Ground-state bootstrap of an anharmonic well in a magnetic field

A spinless particle of unit mass and charge moves in ℝ², with ħ = 1, in a uniform field B = 1 across the plane. H = ½(p − A)² + V, with A = ½B(−y, x) and
  V = 0.5x⁴ + 2y² + 0.5y⁴ + 2x²y + y³.
Bound the ground energy E₀ on both sides.

Bounds, including those on V and trial energies, are rounded outwards (lower ones down, upper ones up). Widths, growth factors and percentages come from the printed numbers, and keep two significant digits.

Expanded,
  H = 0.5p_x² + 0.5p_y² − 0.5xp_y + 0.5yp_x + 0.5x⁴ + 0.5y⁴ + 2x²y + y³ + 0.125x² + 2.125y².
Means are averaged over the symmetry x → −x with complex conjugation. The equations of motion are
  i[H, x] = p_x + 0.5y
  i[H, y] = p_y − 0.5x
  i[H, p_x] = 0.5p_y − 2x³ − 4xy − 0.25x
  i[H, p_y] = −0.5p_x − 2y³ − 2x² − 3y² − 4.25y
and stationarity gives
  O = x: ⟨p_x⟩ + 0.5⟨y⟩ = 0
  O = p_y: −0.5⟨p_x⟩ − 2⟨y³⟩ − 2⟨x²⟩ − 3⟨y²⟩ − 4.25⟨y⟩ = 0
  O = xy: ⟨xp_y⟩ + ⟨yp_x⟩ − 0.5⟨x²⟩ + 0.5⟨y²⟩ = 0
  O = xp_x: ⟨p_x²⟩ + 0.5⟨xp_y⟩ + 0.5⟨yp_x⟩ − 2⟨x⁴⟩ − 4⟨x²y⟩ − 0.25⟨x²⟩ = 0
  O = yp_y: ⟨p_y²⟩ − 0.5⟨xp_y⟩ − 0.5⟨yp_x⟩ − 2⟨y⁴⟩ − 2⟨x²y⟩ − 3⟨y³⟩ − 4.25⟨y²⟩ = 0
No operator lowers the ground energy, so ⟨O†[H, O]⟩ ≥ 0:
  O = x − iy: −⟨xp_y⟩ + ⟨yp_x⟩ + 0.5⟨x²⟩ + 0.5⟨y²⟩ + 1 ≥ 0
  O = p_x + ip_y: −0.5⟨p_x²⟩ − 0.5⟨p_y²⟩ + 2⟨x³p_y⟩ − 2⟨y³p_x⟩ − 2⟨x²p_x⟩ + 4⟨xyp_y⟩ − 3⟨y²p_x⟩ + 0.25⟨xp_y⟩ − 4.25⟨yp_x⟩ + 3⟨x²⟩ + 3⟨y²⟩ + 5⟨y⟩ + 2.25 ≥ 0
  O = p_x − ip_y: 0.5⟨p_x²⟩ + 0.5⟨p_y²⟩ − 2⟨x³p_y⟩ + 2⟨y³p_x⟩ + 2⟨x²p_x⟩ − 4⟨xyp_y⟩ + 3⟨y²p_x⟩ − 0.25⟨xp_y⟩ + 4.25⟨yp_x⟩ + 3⟨x²⟩ + 3⟨y²⟩ + 5⟨y⟩ + 2.25 ≥ 0
  O = p_x − ix: −⟨p_x²⟩ + 0.5⟨xp_y⟩ − 0.5⟨yp_x⟩ − 2⟨x⁴⟩ − 4⟨x²y⟩ + 2.75⟨x²⟩ + 2⟨y⟩ + 0.625 ≥ 0
  O = p_y − iy: −⟨p_y²⟩ + 0.5⟨xp_y⟩ − 0.5⟨yp_x⟩ − 2⟨y⁴⟩ − 2⟨x²y⟩ − 3⟨y³⟩ − 1.25⟨y²⟩ + 3⟨y⟩ + 2.625 ≥ 0
Products of x and p are Weyl-ordered.

The lowest Landau level and V ≥ −0.844, which a sum of squares proves, give E₀ ≥ −0.344. With mixed moments, H equals 0.6 + v†Gv, where the positive pivots of G's Gaussian elimination show that it is a sum of squares:
  v = (ip_y, p_x, y², x², y, ix, 1), G = [0.5, 0.178, −0.257, 0.386, 0.612, −0.25, 0.135; 0.178, 0.5, 0, 0, 0.25, −0.182, 0; −0.257, 0, 0.5, 0, 0.5, 0.109, −0.26; 0.386, 0, 0, 0.5, 1, −0.164, −0.0105; 0.612, 0.25, 0.5, 1, 2.645, −0.313, −0.257; −0.25, −0.182, 0.109, −0.164, −0.313, 0.146, −0.0573; 0.135, 0, −0.26, −0.0105, −0.257, −0.0573, 0.194], pivots ≈ 0.50, 0.44, 0.35, 0.011, 0.010, 0.0012, 0.030
So E₀ ≥ 0.6.

By themselves, squares O†O with O above weight 2 add nothing, since their leading terms can't cancel. They count in the rows that impose both ⟨O†O⟩ ≥ 0 and ⟨O†[H, O]⟩ ≥ 0. The weights are 1 for x and y and 2 for each momentum. The table has the least and greatest ⟨H⟩ that the constraints allow, for all O up to a weight, from exactly checked semidefinite duals. The width between them is relative to E₀ − min V ≈ 2.15.

constraints | free moments | lower | upper | width | seconds
squares only | 16 | 0.63 | none | — | 0.01
both, weight 2 | 13 | 0.63 | 1.88 | 0.58 | 0.03
both, weight 3 | 27 | 1.277 | 1.48 | 0.094 | 0.06
both, weight 4 | 43 | 1.30446 | 1.316 | 0.0054 | 0.3
both, weight 5 | 70 | 1.3048519 | 1.30496 | 5.0×10⁻⁵ | 2
both, weight 6 | 99 | 1.30485395 | 1.30485436 | 1.9×10⁻⁷ | 13

A trial state with 46 oscillator states a mode gives E₀ ≤ 1.30485399. With constraints left out at weight 4, each bound's distance from the opposite end of the best interval, [1.30485395, 1.30485399], grows by the factor in brackets:

restriction | lower | upper
momenta appear in no product | 1.227 (×200) | 1.77 (×42)
no product of two momenta | 1.3014 (×8.8) | 1.331 (×2.3)
no O above weight 2 mixes variables | 1.294 (×28) | 1.49 (×17)
⟨O†[H, O]⟩ ≥ 0 only to weight 3, stationarity kept | 1.277 (×71) | 1.47 (×15)
⟨O†O⟩ only to weight 3 | 1.292 (×33) | 1.395 (×8.1)

With ⟨H⟩ at most the trial state's energy, the constraints bound other means, beside uncertified values.

mean of | certified at weight 4 | an optimum with squares only
L = xp_y − yp_x | [0.365, 0.378] | 1.74
x² + y² | [1.406, 1.432] | 4.18
y | [−0.5266, −0.5185] | −1.22
x² − y² | [0.2262, 0.2329] | 0.75
(x² + y²)² | [4.22, 4.34] | 18.85

The trial states (x + iy)ᵐ exp(−(x² + y²)/4v) have energies
  m = 0: 0.25/v + 2.25v + 3v² ≤ 1.750 at v = 0.26
  m = 1: 0.5/v − 0.5 + 4.5v + 9v² ≤ 3.182 at v = 0.24
At B = 0, weight 4 and a trial state put the ground energy in [1.21760, 1.21806], so the diamagnetic shift is in [0.086793, 0.087254]. Keeping the zero-field state adds B²⟨x² + y²⟩/8 ≈ 0.1811, which is 110% above the shift's upper bound. In other fields, at weight 4:

B | E₀ | ⟨xp_y − yp_x⟩
0.5 | [1.239, 1.251] | [0.177, 0.196]
1.5 | [1.406, 1.419] | [0.545, 0.612]
2 | [1.540, 1.555] | [0.74, 0.86]